Lower bounds from spin-reflection positivity for a 2×3 ladder in the Hubbard model

The six sites have one orbital each, and the seven bonds are 1–2–3, 4–5–6, 1–4, 2–5 and 3–6. The Hamiltonian is H = −t Σ hᵢⱼ + U Σ nᵢ↑nᵢ↓, where hᵢⱼ = Σσ (c†ᵢσ cⱼσ + h.c.) hops along a bond. Here t = 1 and U = 3, so energies are in units of t.

E(M) is the lowest energy of this finite lattice model with six electrons and Sᶻ = M, that is, with total spin at least M. We certify these energies and the spin gap.

Bounds are rounded outwards (lower ones down, upper ones up), unless marked ≈. Differences and percentages come from the printed numbers, and errors marked < are rounded up.

Sites 1, 3 and 5 form one sublattice, against three in the other, and we start from half the difference, M = 0. Exchange particles and holes for the down spins, with a sign on one sublattice. A state becomes a 20×20 matrix W, indexed by the occupations a of three up electrons and b of three down holes. H acts as L(W) = TW + WT + D∘W, where T is the spinless hopping, ∘ multiplies entries, and D(a, b) = 9 − 3a·b. The cross term is minus a Gram matrix.

Replacing a Hermitian W by |W| can't raise that term and changes no other, so some lowest state has W₀ ⪰ 0 (Lieb). If W ≻ 0 and L(W) ⪰ eW, then E(0) tr(W₀W) = tr(W₀L(W)) ≥ e tr(W₀W). This matrix form of Barta's bound needs only 20×20 factorizations for 400 amplitudes. The one-electron levels are ±2.414, ±1 and ±0.414. W = 1 has L(W) = 2T, so the lowest three give e ≈ 2×(−3.828) = −7.656. The best determinant found gives −3.72058 and a converged Lanczos vector −4.28267. Errors below are measured from the latter, as shares of the correlation energy between the two, 0.56209.

The matrix exp(−βT) is a projected spin-density-wave state, and multiplying its entries by exp(−gD), a Gutzwiller factor, keeps it positive. With tr W² = 1 and δ = 10⁻⁷ added to the diagonal, the largest e and the Rayleigh quotient bracket E(0) (a dash is below −100):

β | g = 0 | g = 0.05 | g = 0.1 | g = 0.2 | g = 0.3
0.3 | [−5.4, −3.33] | [−5.6, −3.0] | [−5.9, −2.8] | [−6.2, −2.2] | [−6.5, −1.7]
0.5 | [−7.6, −3.92] | [−4.94, −3.83] | [−5.13, −3.66] | [−5.6, −3.1] | [−6.0, −2.5]
0.7 | [−27, −3.99] | [−7.8, −4.07] | [−4.74, −4.02] | [−5.17, −3.66] | [−5.7, −3.0]
1.5 | [–, −3.59] | [−26, −3.94] | [−9.7, −4.16] | [−5.05, −4.195] | [−5.12, −3.82]
3 | [–, −3.2] | [−39, −3.67] | [−17, −3.95] | [−8.5, −4.14] | [−7.2, −3.91]
10 | [–, −3.1] | [−55, −3.57] | [−62, −3.86] | [−77, −4.07] | [−83, −3.88]

The best lower bound here, at β = 0.7 and g = 0.1, errs by 81%, and the best upper bound, at β = 1.5 and g = 0.2, by 16%. Lanczos vectors grown from W = 1 needn't be positive, so δ is tuned for their lower bounds.

steps | least eigenvalue of W | δ | E(0) ≥ | error | E(0) ≤ | error
4 | −0.002 | 0.1 | −4.86 | 103% | −4.034 | 44%
8 | 0.01 | 0.03 | −4.54 | 46% | −4.2787 | 0.71%
12 | 0.01 | 0.003 | −4.302 | 3.4% | −4.28263 | 0.0071%
16 | 0.01 | 10⁻⁴ | −4.2854 | 0.49% | −4.28267 | <0.002%

After 32 Lanczos steps, W's eigenvalues begin 0.846, 0.390, 0.195, 0.156 and 0.135. With δ = 10⁻⁷ it proves −4.28268 ≤ E(0) ≤ −4.28267, in <0.01 s. Other sectors go the same way.

M | size of W | free electrons | E(M) ≥ | E(M) ≤ | E(M) − E(M − 1)
0 | 20 | −7.656 | −4.2827 | −4.2826 | –
1 | 15 | −6.828 | −3.8289 | −3.8288 | [0.4537, 0.4539]
2 | 6 | −4.828 | −2.7662 | −2.7661 | [1.0626, 1.0628]
3 | 1 | 0.000 | 0.0000 | 0.0000 | [2.7661, 2.7662]

So the ground state is a singlet, and the lowest state of higher spin is 0.4537 to 0.4539 above it, against 0.828 for free electrons.